Two-sided bounds on the π ionization energies of CH₂CHCHCHCHCHCHS

C₇H₈S is the planar all-trans zigzag CH₂–CH–CH–CH–CH–CH–CH–S, numbered 1 to 8 in that order. Its chain bonds lie in the yz plane at ±30° to +y, with the even atoms towards +z, and all its angles are 120°. It has C1–C2 = 1.35, C2–C3 = 1.45, C3–C4 = 1.37, C4–C5 = 1.44, C5–C6 = 1.37, C6–C7 = 1.44, C7–S8 = 1.65 and C–H = 1.09 Å. Ĥ is the Coulomb Hamiltonian of 8 π electrons (58 more are frozen) in 8 orbitals: π₁² π₂² π₃² π₄² of Hartree–Fock (RHF) in cc-pVDZ, and the 4 virtual π combinations closest to the STO-3G space. Its rounded integrals define a finite-basis problem, not the continuum one. Energies are in eV, with totals counted from E(RHF) = −667.215 Eh. The Fock levels are π₁ −13.43, π₂ −12.11 (21% on C2), π₃ −10.19 (27% on S8), π₄ −7.89 (23% on S8), π₅ 2.51 (22% each on C7 and S8), π₆ 5.71, π₇ 8.77 and π₈ 10.76 (23% on C4). Percentages are uncertified weights of orbitals on atoms and, below, of vectors in excitations i → a of the RHF determinant (only the largest are listed).

ψ is the lowest of 1764 ¹A′ states (in Cs). Bound the vertical ionization energies I₁ ≤ I₂ ≤ …, counted within each symmetry, to ²A″ states of C₇H₈S⁺ in the same orbitals, with trial spaces of up to n + 1 holes and n particles (1h, 2h1p, …) and sharp floors under higher levels. Bounds are rounded outwards. Widths are taken from the printed bounds; other table entries, intermediate steps and diagnostics use unrounded values.

As exceptions, the intervals for I + ε and comparisons between bounds come from the printed numbers. In the tables, the Ritz value θ₁ is an upper bound, and so is rounded up.

A converged Temple bound fixes ψ's energy at −2.6083. Counted from there, Ritz values θ_j are upper bounds on I_j. Let W be the Gram matrix of their residuals, with W₁₁ = σ₁². Let β_m be level m + 1, rounded down after an untimed diagonalization and proved by a Cholesky factorization, so that I_(m+1) ≥ β_m. If θ_m < β_m, the eigenvalues of the m×m matrix θ_j δ_jk − W_jk/√((β_m − θ_j)(β_m − θ_k)) are lower bounds on I₁ to I_m (Lehmann; Temple for m = 1).

²A″ has 2352 states, beginning with 85% π₄ hole, 70% π₃ hole, 59% π₂ hole and 37% π₁ hole, and β₁ = 9.84, β₂ = 11.24 and β₃ = 12.25. The bare π₄ hole has θ = 7.887 + 2.608, and 21% of its variance is from 2h1p terms; its largest part is 7.0% π₃ π₄ → π₅. At 3h2p, θ₁ = 8.160, θ₂ = 10.147, W₁₁ = 6.061, W₂₂ = 8.113 and |W₁₂| = 0.2158. Temple gives I₁ ≥ 8.160 − 6.061/(9.84 − 8.160) ≈ 4.55. For m = 2 the diagonal is 8.160 − 6.061/3.080 = 6.19 and 10.147 − 8.113/1.093 = 2.72, and the coupling 0.2158/√(3.080×1.093) = 0.118, so I₁ ≥ 2.72 and I₂ ≥ 6.19.
space | size | ms | θ₁ | σ₁ | I₁ ≥ (m = 1) | I₁ ≥ (m = 2) | I₁ ≥ (m = 3) | I₂ without β₁ | I₃ without β₂
1h | 4 | 14 | 10.50 | 6.66 | – | – | – | ≤ 12.81 | ≤ 14.72
2h1p | 68 | 14 | 9.67 | 5.85 | −191 | – | – | ≤ 11.59 | ≤ 13.10
3h2p | 412 | 23 | 8.17 | 2.46 | 4.55 | 2.72 | −4.82 | [6.34, 10.15] | [6.69, 11.65]
4h3p | 1176 | 180 | 8.06 | 1.75 | 6.34 | 7.08 | 7.30 | [7.67, 9.93] | [8.64, 11.34]
5h4p | 1940 | 930 | 7.981 | 0.423 | 7.884 | 7.925 | 7.938 | [9.72, 9.86] | [10.84, 11.26]
6h5p | 2284 | 1900 | 7.979 | 0.235 | 7.948 | 7.961 | 7.965 | [9.826, 9.848] | [11.179, 11.244]
At 4h3p, m = 3 is 2.3 times as tight as Temple. At 3h2p, m = 3 is 3.6 times looser than Temple.

The best bounds, including those from β, compare with Koopmans' theorem (ε is the Fock level, as rounded) as follows, for the distinct tabulated levels enclosed to within 2 eV:
state | largest part | I | width/I | Koopmans' −ε | I + ε
1 ²A″ | 85% π₄ hole | [7.965, 7.979] | 0.18% | 7.89 | [0.075, 0.089]
2 ²A″ | 70% π₃ hole | [9.84, 9.848] | 0.081% | 10.19 | [−0.350, −0.342]
3 ²A″ | 59% π₂ hole | [11.24, 11.244] | 0.036% | 12.11 | [−0.870, −0.866]